Weighted clusters for a Kitaev–Heisenberg-type model on the hyperoctagon lattice, K = (1, 1, 1, 1), J = −0.3

Spins 1/2 with Pauli matrices σ = (X, Y, Z) sit on the infinite hyperoctagon lattice (the cubic three-coordinated net (10,3)-a). Its 3D cell has twelve sites (A1 to A8, B1 to B4), and B3(−1,1,0) is B3 shifted by (−1,1,0) cells. Each cell's 18 bonds form four symmetry classes:
class 1, K₁ = 1: x-bonds A1–B1, A2–B2, A4–B4, A8–B3(−1,1,0); z-bonds A3–B1, A5–B3, A6–B2, A7–B4 (making three-site paths)
class 2, K₂ = 1: y-bonds A1–A2, A3–A7(0,−1,1), A4–A8, A5–A6(0,−1,1) (making dimers)
class 3, K₃ = 1: x-bonds A3–A5(0,1,0), A6–A7(1,−1,0); z-bonds A1–A8(0,−1,0), A2–A4 (making dimers)
class 4, K₄ = 1: y-bonds B1–B3, B2–B4(1,0,0) (making dimers)
H = Σ K σᵞᵢσᵞⱼ + J Σ σᵢ·σⱼ counts each bond once, with J = −0.3. Here γ is the bond's own axis. Bound the ground-state energy per site, e.

Bounds are rounded outwards (lower ones down, upper ones up). Unless stated otherwise, gaps and percentages come from the printed numbers.

Let k₁, k₂, k₃, k₄ be the means of ⟨σᵞσᵞ⟩ over each class and c₁, c₂, c₃, c₄ those of ⟨σ·σ⟩ over each class. Then e = (2/3)k₁ + (1/3)k₂ + (1/3)k₃ + (1/6)k₄ − 0.2 c₁ − 0.1 c₂ − 0.1 c₃ − 0.05 c₄. A symmetry that permutes the bonds' axes permutes X, Y and Z with them, by a rotation that includes time reversal if the permutation is odd. One bond is diagonal in Bell states, with levels −0.1, −1.3, 0.7, 0.7. Term by term, e ≥ −(3/2) × 1.3 = −1.9500.

Any state bounds e from above. These repeat a unit along the given cell vectors, perhaps with commuting or disjoint gates on top, so that interval arithmetic can evaluate them on the infinite lattice.
optimized unit | repeated by | e ≤
24 unentangled spins | (1,0,0) (0,2,0) (0,1,−1) | −0.6039
24 spins with 36 commuting gates exp(−iθSᶻSᶻ), one a bond, in local axes | (1,0,0) (0,2,0) (0,1,−1) | −0.8557
one 13-site and one 11-site cluster | (1,0,0) (0,2,0) (0,1,−1) | −0.8013
one 13-site and one 11-site cluster joined by four 4-site, two 3-site and one 2-site gate | (1,0,0) (0,2,0) (0,1,−1) | −0.8875

For Anderson's cluster bound, spread one cell's total couplings, 8 for k₁, 4 for k₂, 4 for k₃, 2 for k₄, −2.4 for c₁, −1.2 for c₂, −1.2 for c₃ and −0.6 for c₄, over the matching terms in a cluster, to make an operator W. Averaged over its symmetry copies, ⟨W⟩ = 12e in the ground state, so e ≥ λ/12 for its lowest eigenvalue λ. The weights can be tuned, and other terms added with weights that cancel over equivalent places, since neither changes that average. These are five of 35 clusters tried with tuned weights, each the best trade-off of bound and simplicity in its size range, except IV, picked as a weaker contrast:
I, A1 with its three neighbours and three further sites: A1, A2, A8(0,−1,0), B1, A3, A4, B3
II, A1 with its three neighbours and five further sites: A1, A2, A8(0,−1,0), B1, A3, A4(0,−1,0), A4, B2, B3
III, A1 with its three neighbours and seven further sites: A1, A2, A8(0,−1,0), B1, A3, A4(0,−1,0), A4, B2, B3(−1,0,0), B3, A8(1,−1,0)
IV, B1 with two of its three neighbours and eight further sites: B1, A1, A3, A2, A7(0,−1,1), A5(0,1,0), A8(0,−1,0), B2, B4(0,−1,1), B4(1,0,0), B2(−1,−1,1)
V, a decagon with two of its ten neighbours: A1, A2, B2, A6, A5(0,1,−1), A3(0,0,−1), A7(0,−1,0), B4(0,−1,0), A4(0,−1,0), A8(0,−1,0), B4(1,0,0), B2(−1,−1,0)

The table has certified lower bounds on e, with the number of free weights in brackets. The gap is from a row's best bound to the best trial state's energy, relative to that energy's magnitude, 0.8875.
cluster | sites | bonds by class | equal weights | tuned weights | added pair terms | gap | seconds
I | 7 | 2+1+2+1 | −1.1281 | −1.0711 (4) | −1.0514 (16) | 18% | 0.2
II | 9 | 3+2+2+1 | −1.1044 | −1.0343 (8) | −1.0202 (36) | 15% | 1
III | 11 | 5+2+2+1 | −1.0891 | −1.0152 (12) | −0.9958 (57) | 12% | 6
IV | 11 | 4+2+2+2 | −1.1161 | −1.0882 (2) | −1.0677 (14) | 20% | 3
V | 12 | 4+4+2+2 | −1.1361 | none free | none free | 28% | 0.5
On III, tuned weights close 37% of the gap from −1.0891 and added pair terms 9.6%. The 11 sites of III beat the 12 of V by 0.1403.

Number the sites of II from 1 to 9. Each row's terms share its weight evenly.
for | terms | equal weight | mean in a ground state of that W | tuned weight
k₁ | 1–4 | 8/3 | −0.421 | 4.52
k₁ | 2–8 | 8/3 | −0.695 | 1.5
k₁ | 4–5 | 8/3 | −0.702 | 1.98
k₂ | 1–2 | 2 | −0.390 | 3.5
k₂ | 3–6 | 2 | −0.834 | 0.5
k₃ | 1–3 | 2 | −0.482 | 2.57
k₃ | 2–7 | 2 | −0.554 | 1.43
k₄ | 4–9 | 2 | −0.547 | 2
c₁ | 1–4 | −0.8 | 0.626 | −1.34
c₁ | 2–8 | −0.8 | 0.837 | −0.35
c₁ | 4–5 | −0.8 | 0.553 | −0.71
c₂ | 1–2 | −0.6 | 0.174 | −1.01
c₂ | 3–6 | −0.6 | 0.775 | −0.19
c₃ | 1–3 | −0.6 | 0.330 | −0.76
c₃ | 2–7 | −0.6 | 0.386 | −0.44
c₄ | 4–9 | −0.6 | 0.295 | −0.6
Equal weights let k₁ be −0.702 on 4–5 but −0.421 on the equivalent 1–4. Tuning gives these two terms the weights 2.0 and 4.5, and both means become −0.556 in a mixture of the tuned W's lowest states. With these rounded weights, interval Cholesky factorization proves W ≥ −12.4112, so e ≥ −1.0343.

That optimum still tells apart operators that the lattice makes equivalent. Added terms equalize the sets (a), (b) and (c) in turn, each the best of up to four tried, using three of the 28 further free weights.
set | added terms | mean just before its turn | weight
(a) | X₁X₉ | −0.236 | 0.6
(a) | Z₅Z₉ | −0.393 | −0.6
(b) | Y₁Y₉ | −0.307 | 0.55
(b) | Y₅Y₉ | −0.429 | −0.55
(c) | Z₁Z₉ | 0.213 | −0.54
(c) | X₅X₉ | 0.365 | 0.54
The 16 earlier weights are now 4.4, 1.38, 2.22, 3.46, 0.54, 2.63, 1.37, 2, −1.28, −0.38, −0.74, −1.01, −0.19, −0.76, −0.44, −0.6. With this rounding, W ≥ −12.3356, so e ≥ −1.0280, a gain of 0.0063. With unrounded weights, the three steps bring 18%, 17% and 65% of the gain. The table's −1.0202 comes from a separate certificate, with all 36 free weights tuned to seven decimals.

The best lower bound is the table's entry for III with added pair terms, whose certificate isn't printed. So −0.9958 ≤ e ≤ −0.8875, which is 0.2836 to 0.3919 below the unentangled state's −0.6039. Diagonalizing 12 sites with periods (1,0,0) (0,1,0) (0,0,1) gives an uncertified −0.9281.
uncertified mean | optimum of cluster III | best trial state | difference × coefficient in e
k₁ | −0.5200 | −0.5172 | 0.0019
k₂ | −0.5075 | −0.3084 | 0.0664
k₃ | −0.5204 | −0.5904 | −0.0233
k₄ | −0.5569 | −0.3822 | 0.0291
c₁ | 0.4802 | 0.3916 | 0.0177
c₂ | 0.4744 | 0.3502 | 0.0124
c₃ | 0.4448 | 0.3459 | 0.0099
c₄ | 0.5138 | 0.6292 | −0.0058
The last column adds up to 0.1083, which is cluster III's gap.

Retuning cluster III, without added terms, at other values of J gives these bounds, beside some of its uncertified means:
J | e ≥ | c₁ | c₂ | c₃ | c₄
−0.9 | −1.4966 | 0.60 | 0.56 | 0.58 | 0.60
−0.7 | −1.3252 | 0.56 | 0.53 | 0.55 | 0.57
−0.5 | −1.1644 | 0.52 | 0.50 | 0.51 | 0.55
−0.1 | −0.8809 | 0.37 | 0.49 | 0.37 | 0.54
0.1 | −1.0448 | −1.46 | −1.56 | −1.43 | −1.69
0.5 | −1.9600 | −1.54 | −1.52 | −1.50 | −1.65
Used as a trial state at another J, the original ground state has energy e + ((2/3)c₁ + (1/3)c₂ + (1/3)c₃ + (1/6)c₄)(J + 0.3), which can't be below that row's bound. Since e ≤ −0.8875, J = −0.1 gives (2/3)c₁ + (1/3)c₂ + (1/3)c₃ + (1/6)c₄ ≥ (−0.8809 + 0.8875)/0.2 ≥ 0.033 and J = −0.9 gives (2/3)c₁ + (1/3)c₂ + (1/3)c₃ + (1/6)c₄ ≤ (−1.4966 + 0.8875)/(−0.6) ≤ 1.016.